One qubit and two modes with transverse coupling

With Pauli matrices X, Y, Z and untruncated oscillators a and b, in units of a's quantum,
H = 1.5Z + a†a + 0.5b†b + X(a + a†) + X(b + b†).
Bound the ground energy E from below, by sums of squares and by constraints on the ground state's moments.

Bounds are rounded outwards (lower ones down, upper ones up). Gaps and percentages come from the printed numbers, unless stated otherwise.

H is real and commutes with Z(−1)^(a†a + b†b). A Ritz state with up to 25 quanta gives E ≤ −3.199669, which is S ≈ 1.70 below the uncoupled level at −1.500. Dropping the squares A†A with A = X + a and 0.5A†A with A = 2X + b leaves −3 + 1.5Z, so E ≥ −4.5000, a gap of 0.76 S.

Any other squares A†A may be dropped too, if what remains acts on the qubit alone. Letting A combine a, a†, b, b† and qubit operators of the same symmetry gives −3.3966, closing 85% of that gap. Further terms in A, the best pair first:
Zb and Zb†: −3.2715, 94% closed (in their place, the pair with Za would reach about −3.3122).
Za and Za†: −3.2632, 95% closed.

Pruned and rounded, such a certificate is H = R + Σ Qᵢⱼvᵢ†vⱼ, with Q positive semidefinite and given by its lower triangle:
v = (X, iY, a, a†, b, b†, Za, Zb, Zb†),
Q = [1.273; −0.774, 1.971; 0.494, −0.077, 0.51; 0.064, −0.118, 0, 0.017; 0.247, 0.046, −0.006, −0.008, 0.174; 0.043, −0.088, 0.004, 0.017, −0.023, 0.023; −0.041, 0.442, 0, 0, 0.018, 0.015, 0.473; −0.177, 0.589, 0.002, −0.032, 0.024, −0.022, −0.011, 0.272; −0.043, 0.121, 0.017, −0.02, 0.022, −0.024, 0.004, 0.023, 0.031].
Expanding reproduces H's terms with oscillators, for example:
Xa: 0.494 + 0.064 + 0.442 = 1
Xb: 0.247 + 0.043 + 0.589 + 0.121 = 1
a†a: 0.51 + 0.017 + 0.473 = 1
b†b: 0.174 + 0.023 + 0.272 + 0.031 = 0.5
iYa: 0.041 + 0.077 − 0.118 = 0
iYb: 0.177 − 0.043 − 0.046 − 0.088 = 0
ab: 0.004 − 0.008 + 0.004 = 0
b†a: −0.006 + 0.017 − 0.011 = 0
b²: −0.023 + 0.023 = 0
Zab: 0.017 − 0.032 + 0.015 = 0
What remains is R = −3.315, so E ≥ −3.315. This short version closes 91% of the first gap.

Allowing every A that is linear in the oscillators is the same as minimizing ⟨H⟩ over moments of degree 2 with all ⟨A†A⟩ ≥ 0, and gives −3.2632. An eigenstate also has ⟨[H, O]⟩ = 0, which that optimum violates. Of the most violated cases, these four gain most, with shares from unrounded bounds:
[H, Xb] = −1 − 0.5Xb + 3iYb has the mean 0.19. Imposed alone, it closes 58% of what is left.
[H, Xa] = −1 − Xa + 3iYa has the mean 0.10. Imposed alone, it closes 8.7% of what is left.
[H, iYb] = −Z + 3Xb − 0.5iYb − 2(Zab + Za†b + Zb² + Zb†b) has the mean 0.20. Imposed alone, it closes under 1% of what is left.
[H, iYa] = −Z + 3Xa − iYa − 2(Za² + Za†a + Zab + Zb†a) has the mean 0.099. Imposed alone, it closes under 1% of what is left.
A ground state has ⟨O†[H, O]⟩ ≥ 0 as well, since O cannot lower its energy. The cases that limit the fourth moments are
O = a²: ⟨2Xa†²a + 2a†²a²⟩ ≤ 0.
O = ab: ⟨Xa†b†a + Xa†b†b + 1.5a†b†ab⟩ ≤ 0.
O = b²: ⟨2Xb†²b + b†²b²⟩ ≤ 0.

In the table O runs over the products whose commutator fits the degree, and ⟨Oᵢ†[H, Oⱼ]⟩ is a positive matrix.
constraints | moments | lower bound | gap/S | time
degree 2: squares | 17 | −3.2632 | 0.037 | 10 ms
and [H, O] | 17 | −3.2091 | 0.0055 | 10 ms
and O†[H, O] | 17 | −3.2091 | 0.0055 | 30 ms
degree 4: squares alone | 75 | −3.2632 | 0.037 | 50 ms
and O†[H, O] for O = a², ab, b² | 75 | −3.2115 | 0.0070 | 40 ms
and [H, O] | 75 | −3.2010 | 7.8e-4 | 40 ms
and O†[H, O] | 75 | −3.199719 | 2.9e-5 | 0.1 s
Squares of degree 4 alone gain nothing, as their quartic terms cannot cancel. The solver's residuals are bounded with the ground state's ‖aᵏψ‖ ≤ 1 and ‖bᵏψ‖ ≤ 2ᵏ, which follow from taking those powers for O. Maximizing ⟨H⟩ under the last row's constraints gives E ≤ −3.19946 with no trial state.

With ⟨H⟩ held below the Ritz bound, the sixth row encloses these moments of the equal mixture of ground states:
moment | first row's optimum (uncertified) | proved
⟨Z⟩ | −0.301 | [−0.273, −0.265]
⟨Xa⟩ | −0.923 | [−0.932, −0.923]
⟨Xb⟩ | −1.814 | [−1.86, −1.82]
⟨a²⟩ | 0.923 | [0.923, 0.932]
⟨a†a⟩ | 0.904 | [0.91, 0.93]
⟨b†b⟩ | 3.517 | [3.60, 3.71]